Order of two Bloch levels at X in a rectangular lattice with plane group pm

A particle in the infinite continuum has H = −∇² + V, with

V = 0.2 C₁ − 0.4 C₂ − 0.2 C₃ + 0.4 C₄
C₁ = cos y
C₂ = sin y
C₃ = cos x
C₄ = cos x cos y

The coordinates are the phases bᵢ·r of the cell's reciprocal basis, so ∇² = ∂x² + 0.75∂y², with energies in units of ħ²b₁²/2m. Reciprocal vectors G = (h, j) have integer entries, and |G|² = h² + 0.75j².

At Bloch vector k = (1/2, 0), sector A is odd under (x, y) → (−x, y). Sector B is even under (−x, y). Bound their lowest levels, E_A and E_B, and Δ = E_B − E_A.

Bounds are rounded outwards (lower ones down, upper ones up). Percentages, and bounds on Δ for this V, come from the printed numbers.

Term by term V ≥ −(0.2×1 + 0.4×1 + 0.2×1 + 0.4×1) = −1.2, and subdividing the cell proves V ≥ v = −0.922.

Sector A has symmetrized waves of kinetic energy 0.25, 1, 1, …, of which nine are needed.

function | kinetic energy t | mean square
f₁ = sin(x/2) | 0.25 | 1/2
f₂ = sin(x/2) sin y | 1 | 1/4
f₃ = sin(x/2) cos y | 1 | 1/4
f₄ = sin(3x/2) | 2.25 | 1/2
f₅ = sin(3x/2) sin y | 3 | 1/4
f₆ = sin(3x/2) cos y | 3 | 1/4
f₇ = sin(x/2) sin 2y | 3.25 | 1/4
f₈ = sin(x/2) cos 2y | 3.25 | 1/4
f₉ = sin(3x/2) sin 2y | 5.25 | 1/4

C₁f₁ = f₃
C₂f₁ = f₂
C₃f₁ = −(1/2) f₁ + (1/2) f₄
C₄f₁ = −(1/2) f₃ + (1/2) f₆
Vf₁ = 0.1 f₁ − 0.4 f₂ − 0.1 f₄ + 0.2 f₆
C₁f₂ = (1/2) f₇
C₂f₂ = (1/2) f₁ − (1/2) f₈
C₃f₂ = −(1/2) f₂ + (1/2) f₅
C₄f₂ = −(1/4) f₇ + (1/4) f₉
Vf₂ = −0.2 f₁ + 0.1 f₂ − 0.1 f₅ + 0.2 f₈ + 0.1 f₉

So f₁ has energy θ = 0.25 + 0.1 = 0.35, and squared couplings (after normalization) w₂ = 0.4²/2 = 0.08, w₄ = 0.1² = 0.01 and w₆ = 0.2²/2 = 0.02. Orthogonal to f₁ and f₂, H ≥ t + v ≥ 1 − 0.922 = 0.078. So E = 0.077 is a lower bound if the Schur complement of H − E on f₁ and f₂ is nonnegative. Each other function lowers that by at most the product of its couplings over t + v − E, which leaves 1/2 × [[a, b], [b, c]], with
a = 0.273 − 0.01/1.251 − 0.02/2.001 ≥ 0.255
c = 0.5115 − 0.005/2.001 − 0.02/2.251 − 0.005/4.251 ≥ 0.4989
b = −0.2
As a > 0 and ac ≥ b², E_A ≥ 0.077. From above, f₁ + u f₂ has energy (0.35 − 0.4 u + 0.55 u²)/(1 + 0.5 u²), and u = 0.47 gives E_A ≤ 0.256.

Sector B starts at t = 0.25, 1, 1, …, of which eight are needed.

function | t | mean square
g₁ = cos(x/2) | 0.25 | 1/2
g₂ = cos(x/2) cos y | 1 | 1/4
g₃ = cos(x/2) sin y | 1 | 1/4
g₄ = cos(3x/2) | 2.25 | 1/2
g₅ = cos(3x/2) cos y | 3 | 1/4
g₆ = cos(x/2) cos 2y | 3.25 | 1/4
g₇ = cos(x/2) sin 2y | 3.25 | 1/4
g₈ = cos(3x/2) cos 2y | 5.25 | 1/4

C₁g₁ = g₂
C₂g₁ = g₃
C₃g₁ = (1/2) g₁ + (1/2) g₄
C₄g₁ = (1/2) g₂ + (1/2) g₅
Vg₁ = −0.1 g₁ + 0.4 g₂ − 0.4 g₃ − 0.1 g₄ + 0.2 g₅
C₁g₂ = (1/2) g₁ + (1/2) g₆
C₂g₂ = (1/2) g₇
C₃g₂ = (1/2) g₂ + (1/2) g₅
C₄g₂ = (1/4) g₁ + (1/4) g₄ + (1/4) g₆ + (1/4) g₈
Vg₂ = 0.2 g₁ − 0.1 g₂ + 0.1 g₄ − 0.1 g₅ + 0.2 g₆ − 0.2 g₇ + 0.1 g₈

Here θ = 0.25 − 0.1 = 0.15, and w₂ = 0.4²/2 = 0.08, w₃ = 0.4²/2 = 0.08, w₄ = 0.1² = 0.01 and w₅ = 0.2²/2 = 0.02. Keeping g₁ and g₂, with E = −0.219 below 1 − 0.922:
a = 0.369 − 0.08/0.297 − 0.01/1.547 − 0.02/2.297 ≥ 0.0844
c = 0.5595 − 0.01/1.547 − 0.005/2.297 − 0.04/2.547 − 0.005/4.547 ≥ 0.534
|b| = |0.2 + 0.01/1.547 + 0.01/2.297| ≤ 0.2109
As a > 0 and ac ≥ b², E_B ≥ −0.219. From above, g₁ + u g₂ has energy (0.15 + 0.4 u + 0.45 u²)/(1 + 0.5 u²), and u = −0.47 gives E_B ≤ 0.056.

So far −0.475 ≤ Δ ≤ −0.021, which already puts B lower. Now let P project on a sector's n functions of least kinetic energy, listed above or not. Ritz's upper bound ignores the rest. Schur's lower bound keeps the couplings to them, but lowers V to −0.922 among them. Aronszajn's lowers W = V + 0.922 ≥ 0 to WP(PWP)⁻¹PW, and also bounds the second level, which Temple's inequality needs.

sector | n | Ritz (upper) | Schur | Aronszajn | Temple | (upper − best lower)/splitting | time
A | 1 | 0.35 | −0.11 | −0.05 | no bound | 140% | 6 ms
A | 3 | 0.256 | 0.234 | 0.235 | 0.211 | 7.3% | 9 ms
A | 8 | 0.24153 | 0.24098 | 0.24100 | 0.23870 | 0.18% | 7 ms
A | 19 | 0.24108060 | 0.24108044 | 0.24108044 | 0.24107840 | 5.6×10⁻⁵% | 5 ms
B | 1 | 0.15 | −0.30 | −0.20 | no bound | 122% | 3 ms
B | 3 | −0.023 | −0.055 | −0.052 | −0.091 | 10% | 5 ms
B | 8 | −0.04494 | −0.04573 | −0.04570 | −0.04892 | 0.27% | 4 ms
B | 19 | −0.04560200 | −0.04560223 | −0.04560222 | −0.04560495 | 7.7×10⁻⁵% | 6 ms

Hence −0.28668282 ≤ Δ ≤ −0.28668244, and B is lower. Among all the levels at this k (uncertified), E_A is band 2 and E_B is band 1.

First-order perturbation theory gives Δ = −0.2. Second order gives 0.35 − 0.08/0.75 − 0.01/2 − 0.02/2.75 ≈ 0.2311 for A, which is provably too low, by about 3.5% of |Δ|. For B it gives 0.15 − 0.16/0.75 − 0.01/2 − 0.02/2.75 ≈ −0.0756, which is provably too low, by about 10% of |Δ|.

With λV in place of V, the two unrounded second-order sums predict Δ ≈ −0.2 λ − 0.1067 λ².

λ | predicted | certified Δ
−1 | 0.0933 | [0.123, 0.124]
0.25 | −0.0567 | [−0.0567, −0.0566]
0.5 | −0.127 | [−0.126, −0.125]
1 | −0.307 | [−0.287, −0.286]
2 | −0.827 | [−0.642, −0.641]
4 | −2.51 | [−1.34, −1.33]